Bottom of the lowest band, from local energies, in a base-centred monoclinic lattice with space group C2

A particle in the infinite continuum has H = −∇² + V, where

V = −2 C₁ − 2 C₂ + 0.8 C₃
C₁ = cos x sin y
C₂ = cos z
C₃ = sin 2y

The coordinates are the phases bᵢ·r of the conventional cell's reciprocal basis, so ∇² = ∂x² + 0.5∂x∂z + 0.75∂y² + 2∂z², with energies in units of ħ²b₁²/2m. Reciprocal vectors G = (h, j, l) have integer entries with h + j even, and |G|² = h² + 0.5hl + 0.75j² + 2l². Bound the least energy E₀, which is measured from V's mean.

Bounds are rounded outwards (lower ones down, upper ones up). Percentages come from the printed numbers.

Term by term V ≥ −(2×1 + 2×1 + 0.8×1) = −4.8, and subdividing the cell proves V ≥ v = −4.43. To improve on E₀ ≥ −4.43, write H = (∇ + ∇S)†·(∇ + ∇S) + ε, with S real and periodic. Here ε = V + ∇²S − |∇S|² is the local energy of exp(−S). The first term is nonnegative and annihilates exp(−S), so min ε ≤ E₀ ≤ max ε (Barta).

Build S from C₁, C₂ and C₃. Each symmetrized wave C below has −∇²C = tC, so its coefficient in ∇Cᵢ·∇Cⱼ is that in CᵢCⱼ times (tᵢ + tⱼ − t)/2.

wave | t | size at most
C₁ | 1.75 | 1
C₂ | 2 | 1
C₃ | 3 | 1
C₄ = cos x cos y | 1.75 | 1
C₅ = cos 2y | 3 | 1
C₆ = cos(x − z) sin y | 3.25 | 1
C₇ = cos 2x | 4 | 1
C₈ = cos(x + z) sin y | 4.25 | 1
C₉ = sin 2y cos z | 5 | 1
C₁₀ = cos 2x cos 2y | 7 | 1
C₁₁ = cos x cos 3y | 7.75 | 1
C₁₂ = cos 2z | 8 | 1
C₁₃ = cos 4y | 12 | 1

C₁² = 1/4 − (1/4) C₅ + (1/4) C₇ − (1/4) C₁₀, so |∇C₁|² = 7/16 − (1/16) C₅ − (1/16) C₇ + (7/16) C₁₀
C₁C₂ = (1/2) C₆ + (1/2) C₈, so ∇C₁·∇C₂ = (1/8) C₆ − (1/8) C₈
C₁C₃ = (1/2) C₄ − (1/2) C₁₁, so ∇C₁·∇C₃ = (3/4) C₄ + (3/4) C₁₁
C₂² = 1/2 + (1/2) C₁₂, so |∇C₂|² = 1 − C₁₂
C₂C₃ = C₉, so ∇C₂·∇C₃ = 0
C₃² = 1/2 − (1/2) C₁₃, so |∇C₃|² = 3/2 + (3/2) C₁₃

For S = s₁C₁ + s₂C₂ + s₃C₃, ε has mean −0.4375 s₁² − s₂² − 1.5 s₃², and its terms include C₁ times −2 − 1.75 s₁, C₂ times −2 − 2 s₂ and C₃ times 0.8 − 3 s₃.

The coefficients −8/7, −1 and 4/15 would make ∇²S cancel V. Tuned for a term-by-term estimate, S = −0.37 C₁ − 0.45 C₂ + 0.26 C₃ gives
ε = −0.36379375 − 1.3525 C₁ − 1.1 C₂ + 0.02 C₃ + 0.1443 C₄ + 0.00855625 C₅ − 0.041625 C₆ + 0.00855625 C₇ + 0.041625 C₈ − 0.05989375 C₁₀ + 0.1443 C₁₁ + 0.2025 C₁₂ − 0.1014 C₁₃.
The waves add up to at most 3.226 in size, so E₀ ≥ −3.59.

Tuned for the true minimum, S = −0.64 C₁ − 0.56 C₂ + 0.2 C₃ gives
ε = −0.5528 − 0.88 C₁ − 0.88 C₂ + 0.2 C₃ + 0.192 C₄ + 0.0256 C₅ − 0.0896 C₆ + 0.0256 C₇ + 0.0896 C₈ − 0.1792 C₁₀ + 0.192 C₁₁ + 0.3136 C₁₂ − 0.06 C₁₃.
At (0, π/2, 0), ε ≈ −1.88, and subdivision proves −2.00 ≤ ε ≤ 1.9 everywhere.

Since min ε is concave in S, it can be maximized numerically, and then proved by subdivision. The listed waves join S in order of their terms' sizes in the last ε above. The shortfall is measured from the upper end of −1.3851 ≤ E₀ ≤ −1.3850, which Ritz's method and a Schur complement give in 529 fully symmetric functions (the ground state is positive, so it has that symmetry).

waves in S | rounded coefficients of C₁, C₂, C₃ | E₀ ≥ | relative shortfall | time
C₁, C₂ and C₃ | −0.64, −0.56, 0.20 | −1.990 | 44% | 87 ms
+ C₄, C₁₂ | −0.71, −0.71, 0.18 | −1.832 | 32% | 0.1 s
+ C₆, C₁₀, C₁₁ | −0.90, −0.69, 0.21 | −1.643 | 19% | 0.3 s
+ C₅, C₇, C₈, C₉, C₁₃ | −0.89, −0.72, 0.22 | −1.573 | 14% | 0.6 s
+ 13 more from the previous row's ε | −0.91, −0.77, 0.24 | −1.485 | 7.2% | 3.7 s

Add one wave to C₁, C₂ and C₃ and optimize again, for six of the ten others. C₄ with a rounded coefficient of 0.036 gives E₀ ≥ −1.962 (removing 4.6% of the shortfall), C₁₀ with −0.037 gives −1.884 (18%), C₁₁ with 0.013 gives −1.961 (4.8%) and C₁₂ with 0.032 gives −1.889 (17%). C₆ and C₈ each remove little or nothing.

Second-order perturbation theory gives −2²×(1/4)/1.75 − 2²×(1/2)/2 − 0.8²×(1/2)/3 ≈ −1.678, which is provably too low, by about 21% of |E₀|.